Stability against breakup of a biexciton with hole masses 5 and 1.5 and electron masses 3 and 1 in a plane

Four point charges move in a continuous plane, with H = Σ pᵢ²/2mᵢ + Σᵢ<ⱼ qᵢqⱼ/rᵢⱼ and ħ = 1. Particles 1 to 4 have charges +1, −1, +1, −1 and masses 5, 3, 1.5, 1. E is the bottom of the spectrum, at zero total momentum. Labels such as 12 name groups of particles. Is there a bound state, and by how much?

All bounds are rounded outwards (lower ones down, upper ones up), with T and the required −V rounded up. Percentages come from the printed numbers and, except the first trial function's, are rounded down.

By the HVZ theorem the continuum starts at the lowest breakup into two fragments. A trial energy proves binding only against lower bounds on those. A fragment with no attraction counts as 0, and a pair with attraction −g/r and ν = 1/mᵢ + 1/mⱼ has −2g²/ν. Triples are bounded below by a verified local energy (Barta) or by their pairs. Upper bounds come from Gaussians or from their own breakups. Rounded outwards:
12: g = 1, ν = 8/15, energy −3.75
14: g = 1, ν = 1.2, energy [−1.6667, −1.6666]
23: g = 1, ν = 1, energy −2
34: g = 1, ν = 5/3, energy −1.2
123: [−3.7694, −3.7531], at least 0.082% below its pair 12
124: [−3.7592, −3.7500], not shown to be below its pair 12
134: [−1.7292, −1.7174], at least 3.0% below its pair 14
234: [−2.0168, −2.0079], at least 0.39% below its pair 23

The breakups are:
fragments | their charges | energy
12 + 34 | 0, 0 | −4.95
123 + 4 | +1, −1 | [−3.7694, −3.7531]
124 + 3 | −1, +1 | [−3.7592, −3.7500]
14 + 23 | 0, 0 | [−3.6667, −3.6666]
234 + 1 | −1, +1 | [−2.0168, −2.0079]
134 + 2 | +1, −1 | [−1.7292, −1.7174]
13 + 24 | +2, −2 | 0
The lowest is 12 + 34.

A first trial function is exp(−Σ aᵢⱼrᵢⱼ²), with a₁₂ = 5.5, a₁₄ = 0.0073, a₂₃ = 0.011, a₃₄ = 0.56 and the rest zero. Its kinetic energy is Σaν ≈ (5.5 × 8/15 + 0.0073 × 1.2 + 0.011 × 1 + 0.56 × 5/3) ≈ 3.89. Each ⟨1/r⟩ is √(2π/Ω), where Ω is the pair's resistance in a network of conductances aᵢⱼ: Ω₁₂ = 0.1817, Ω₁₃ = 54.99, Ω₁₄ = 55.35, Ω₂₃ = 54.96, Ω₂₄ = 55.31, Ω₃₄ = 1.772. The potential energy is −5.880 + 0.3380 − 0.3369 − 0.3381 + 0.3370 − 1.883 ≈ −7.76. The total, about −3.87, is 22% short of −4.9500.

Sums of such Gaussians, with every aᵢⱼ locally optimized as a random search adds terms, under a growing cap on their widths, give in ball arithmetic the upper bounds U. Margins are relative, and rounded down.
Gaussians | U | margin below −4.9500 | seconds
1 | −3.87 | −21.9% | 0.05
3 | −4.68 | −5.46% | 0.2
8 | −4.91 | −0.809% | 0.5
20 | −4.9651 | 0.305% | 1.1
60 | −5.0091 | 1.19% | 2.2
200 | −5.0145 | 1.30% | 9.9

U first passes −4.9500 with 20 Gaussians. The system is bound, by at least 0.0645. A separate splitting of H into triples gives E ≥ −5.648, so the binding energy is at most 0.698.

In the last trial state (⟨1/r⟩ is rounded so as to raise the energy, and ⟨r⟩ is uncertified):
pairs | qᵢqⱼ | ⟨1/r⟩ | ⟨r⟩ | ⟨r⟩ of the pair alone
12 | −1 | 7.1093 | 0.291 | 0.267
13 | +1 | 1.2690 | 1.45 | –
14 | −1 | 1.4601 | 1.48 | 0.600
23 | −1 | 1.5862 | 1.42 | 0.500
24 | +1 | 1.2197 | 1.50 | –
34 | −1 | 2.3618 | 0.834 | 0.833
Its potential energy is thus V ≤ −10.028, and its kinetic energy is found to be T ≤ 6.6354/m₁ + 6.6361/m₂ + 0.95059/m₃ + 0.84168/m₄. For other masses the same state, best dilated, gives E ≤ −V²/(4T). That proves binding if it's below each breakup whose fragments don't have opposite charges, since a 1/r tail binds any that do. For example:
change | T | E ≤ | those breakups ≥ | verdict
m₁ × 0.8 | 5.3463 | −4.702 | −4.629 (12 + 34) | bound
m₁ × 1.25 | 4.7492 | −5.293 | −5.255 (12 + 34) | bound
m₂ × 0.8 | 5.5676 | −4.515 | −4.444 (12 + 34) | bound
m₂ × 1.25 | 4.5722 | −5.498 | −5.486 (12 + 34) | bound
m₃ × 0.8 | 5.1730 | −4.859 | −4.841 (12 + 34) | bound
m₃ × 1.25 | 4.8878 | −5.143 | −5.055 (12 + 34) | bound
m₄ × 0.8 | 5.2250 | −4.811 | −4.794 (12 + 34) | bound
m₄ × 1.25 | 4.8462 | −5.187 | −5.114 (12 + 34) | bound
At the original masses it's enough that −V ≥ 9.9644 > √(4 × 5.0146 × 4.9500). The repulsions add up to at most 2.489 and can only raise thresholds, so they could all be 2.5% stronger.